A Landau-level droplet of four spin-polarized fermions at L = 10 with second-level Coulomb repulsion: bounds from smaller clusters

Four spin-polarized fermions in the plane are restricted to one Landau level, with orbitals of angular momentum 0, 1, 2, … and total angular momentum L = 10, which leaves 5 states. A pair of relative angular momentum m (odd) has the energy V_m = [(2m − 1)!!/(2m)!!] (8m − 3)(8m − 11)/[16(2m − 1)(2m − 3)], which is 1/r in the n = 1 level, scaled. Bound the least interaction energy E.

After allowing for any numerical error, bounds are rounded outwards (lower ones down, upper ones up), the certificate's constant down, and the first term of each S(x) up. Gaps come from the printed numbers.

The energy is Σ V_m n_m, where n_m ≥ 0 is the mean number of pairs with that m, so conditions on the n_m bound it from below. The m of the 6 pairs sum to 4/2 times the part of L that isn't in the centre of mass, so Σ m n_m ≤ 4·10/2 = 20, a mean m ≤ 10/3. The optimum, on the convex hull of V_m, is n₃ = 5 and n₅ = 1, with V₃ = 91/256 and V₅ = 1073/4096, so E ≥ 5·(91/256) + 1·(1073/4096) → 2.039.

The guiding-centre structure factor at wave number √x is a mean square. Averaged over directions, that says S(x) = 2 exp(x/2) + Σ n_m L_m(x) ≥ 0, with Laguerre's L_m. With the first term rounded up, that optimum has S(1) ≈ 3.3 + 5·(−0.667) + 1·(−0.467) ≈ −0.5. Imposing it at 19 points up to x = 5 gives 2.050, at n₁ ≈ 0.577, n₃ ≈ 3.85 and n₅ ≈ 1.58 (rounded afterwards). The rounded certificate is V_m ≥ 0.51769 − 0.049 m + 0.023 L_m(1) for m = 1, 3, …, 9, so E ≥ 6·0.51769 − 0.049·20 − 0.023·3.3 ≥ 2.050.

Clusters give another bound. Let e_k(M) be the least energy of k particles with angular momentum M. Any k of the four have the same energy per pair as the whole, and a mean internal M ≤ 10(k − 1)/3, so the lower convex hull of e_k over all M ≤ 10 bounds that energy. Only M near the mean are listed, but the hull also takes in the others, bounded by diagonalization or by the hull for k − 1.
k = 3, mean M ≤ 20/3: for M = 3 to 10, e₃ ≥ 1.3212, 1.3212, 1.1699, 1.0775, 1.0704, 0.9849, 0.8801, 0.8801. The one internal state at M = 6 has (9 V₁ + 30 V₃ + 9 V₅)/16. The hull rests on M = 6 and 9, so E ≥ (6/3)·[(7/9)·1.0775 + (2/9)·0.8801] ≥ 2.067.

From above, the best single configuration, in the orbitals 1, 2, 3, 4, has n₁, n₃, …, n₉ ≈ 1.83, 2.14, 1.48, 0.55, 0 and, from all its unrounded n_m, E ≤ 2.127. Diagonalization gives 1.60, 2.36, 1.48, 0.56, 0.002 and E ≤ 2.100.
bound | largest matrix | E ≥ | gap/2.100 | time
pairs | 1 | 2.039 | 2.9% | –
pairs and S(x) | 1 | 2.050 | 2.4% | <1 ms
k = 3 | 8 | 2.067 | 1.6% | 6 ms

For L = 7 to 12, the best of these methods, rerun at each L, put E in [2.371, 2.486], [2.263, 2.335], [2.154, 2.203], [2.067, 2.100], [1.979, 2.100], [1.891, 1.983]. So it falls strictly on reaching L = 8, 9 and 10, where the lowest state can't be a centre-of-mass excitation.